Free energy of a three-state model with exclusions on the square lattice

Each site of the infinite square lattice is in one of the states a, b, c. Nearest neighbours may not form the pairs bc or cc, in either order. The states have activities (1, 3, 2). Bound κ = lim Z^(1/N), where Z sums these weights on a rectangle of N sites with free boundaries. The free energy per site is −kT ln κ.

Bounds are rounded outwards (lower ones down, upper ones up), and the gaps between them come from the printed numbers.

Let λₙ and μₙ be the growth factors of Z per row on an open strip and on a cylinder, with rows of n sites. Building Z column by column instead uses a matrix S that is symmetric, because the weights are mirror symmetric. Rayleigh's principle for S, with half of a strip as trial vector, gives κ^(n−m) ≥ λₙ/λₘ for odd m < n, and tr Sⁿ gives κⁿ ≤ μₙ for even n (Calkin–Wilf).

Each growth factor is the top eigenvalue of a transfer matrix T. Rows equivalent under spatial symmetry form one class. Entry (i, j) sums the weights of all rows of class j that can follow one of class i. Rows that are forbidden, or that nothing can follow, are left out.

Strip of 1, on a, b, c: T = [1 3 2; 1 3 0; 1 0 0] has the characteristic factor x³ − 4x² − 2x + 6, so λ₁ ≈ 4.1326.
Strip of 2, on aa, ab, ac, bb: T = [1 6 4 9; 1 6 2 9; 1 3 2 0; 1 6 0 9] has the characteristic factor x³ − 18x² + 22x + 96, so λ₂ ≈ 16.287. Closing it changes nothing, so μ₂ = λ₂.
Strip of 3, on aaa, aab, aac, aba, abb, aca, bab, bac, bbb, cac: T = [1 6 4 3 18 2 9 12 27 4; 1 6 2 3 18 2 9 6 27 0; 1 3 2 3 9 2 0 0 0 0; 1 6 4 3 18 0 9 12 27 4; 1 6 2 3 18 0 9 6 27 0; 1 6 4 0 0 0 9 12 0 4; 1 6 0 3 18 2 9 0 27 0; 1 3 0 3 9 2 0 0 0 0; 1 6 0 3 18 0 9 0 27 0; 1 0 0 3 0 2 0 0 0 0] maps (114, 110, 29, 113, 109, 34, 107, 28, 106, 8) to (7452, 7194, 1890, 7384, 7126, 2221, 6968, 1832, 6900, 521), so 6900/106 ≤ λ₃ ≤ 1832/28. Numerically, λ₃ ≈ 65.229.
Cylinder of 3, on aaa, aab, aac, abb, bbb: T = [1 9 6 27 27; 1 9 4 27 27; 1 6 4 9 0; 1 9 2 27 27; 1 9 0 27 27] has the characteristic factor x³ − 68x² + 208x + 1536, so μ₃ ≈ 64.400.
Strip of 4, on aaaa, aaab, aaac, aaba, aabb, aaca, abab, abac, abba, abbb, acab, acac, baab, baac, babb, bbac, bbbb, caac: T = [1 6 4 6 18 4 18 12 9 54 12 8 9 12 54 36 81 4; 1 6 2 6 18 4 18 6 9 54 12 4 9 6 54 18 81 0; 1 3 2 6 9 4 9 6 9 27 6 4 0 0 0 0 0 0; 1 6 4 6 18 2 18 12 9 54 6 4 9 12 54 36 81 4; 1 6 2 6 18 2 18 6 9 54 6 0 9 6 54 18 81 0; 1 6 4 3 9 2 9 6 0 0 6 4 9 12 27 18 0 4; 1 6 2 6 18 2 18 6 9 54 6 4 9 6 54 18 81 0; 1 3 2 6 9 2 9 6 9 27 6 4 0 0 0 0 0 0; 1 6 4 6 18 0 18 12 9 54 0 0 9 12 54 36 81 4; 1 6 2 6 18 0 18 6 9 54 0 0 9 6 54 18 81 0; 1 6 2 3 9 2 9 6 0 0 6 4 9 6 27 18 0 0; 1 3 2 3 0 2 9 6 0 0 6 4 0 0 0 0 0 0; 1 6 0 6 18 4 18 0 9 54 12 0 9 0 54 0 81 0; 1 3 0 6 9 4 9 0 9 27 6 0 0 0 0 0 0 0; 1 6 0 6 18 2 18 0 9 54 6 0 9 0 54 0 81 0; 1 3 0 6 9 2 9 0 9 27 6 0 0 0 0 0 0 0; 1 6 0 6 18 0 18 0 9 54 0 0 9 0 54 0 81 0; 1 0 0 6 0 4 0 0 9 0 0 0 0 0 0 0 0 0] maps (78, 75, 20, 77, 75, 22, 75, 20, 77, 74, 21, 6, 73, 19, 72, 19, 72, 5) to (20396, 19736, 5204, 20202, 19542, 5694, 19566, 5160, 20008, 19372, 5520, 1563, 19096, 5020, 18926, 4976, 18756, 1321), so 5160/20 ≤ λ₄ ≤ 5020/19. Numerically, λ₄ ≈ 261.43.
Cylinder of 4, on aaaa, aaab, aaac, aabb, abab, abac, abbb, acac, bbbb: T = [1 12 8 36 18 24 108 8 81; 1 12 6 36 18 18 108 4 81; 1 9 6 18 9 12 27 4 0; 1 12 4 36 18 12 108 0 81; 1 12 4 36 18 12 108 4 81; 1 9 4 18 9 12 27 4 0; 1 12 2 36 18 6 108 0 81; 1 6 4 0 9 12 0 4 0; 1 12 0 36 18 0 108 0 81] maps (115, 114, 30, 113, 113, 30, 112, 9, 111) to (29704, 29428, 7792, 29152, 29188, 7732, 28912, 2332, 28672), so 7732/30 ≤ μ₄ ≤ 7792/30. Numerically, μ₄ ≈ 258.18.

Each eigenvalue lies between a Rayleigh quotient and the largest ratio (Tv)ᵢ/vᵢ of a positive vector (Collatz–Wielandt), and what follows uses those enclosures unrounded, or the exact values. The table takes the best m, and gives the least gap so far in ln κ over the estimated entropy, Δ ≈ 0.572 per site.
n | m | κ ≥ | κ ≤ | gap/Δ | time
2 | 1 | 3.9411 | 4.0358 | 4.2% | <0.01 s
3 | 1 | 3.9729 | – | 2.7% | <0.01 s
4 | 3 | 4.00777 | 4.00851 | 0.032% | <0.01 s
5 | 3 | 4.00805 | – | 0.020% | <0.01 s
6 | 5 | 4.0083744 | 4.0083822 | 0.00034% | 0.01 s
7 | 5 | 4.0083775 | – | 0.00020% | <0.01 s
8 | 7 | 4.008381258 | 4.008381351 | 4.1×10⁻⁶% | 0.08 s
9 | 7 | 4.008381296 | – | 2.4×10⁻⁶% | 0.07 s
10 | 9 | 4.0083813430 | 4.0083813442 | 5.2×10⁻⁸% | 1 s

Parity matters here: μ₃^(1/3) = 4.008312 is below κ.

Altogether 1.38838750471 ≤ ln κ ≤ 1.38838750502. With all weights raised to the powers 1 ∓ 0.00005, μ₁₀ gives κ ≤ 4.0082176997 and κ ≤ 4.0085449978. As ln κ is convex in that power, chords to κ ≥ 4.0083813430 bound its slope, the mean log weight per site: 0.816522 ≤ ⟨ln w⟩ ≤ 0.816547. So the entropy has 0.571840 ≤ ln κ − ⟨ln w⟩ ≤ 0.571866.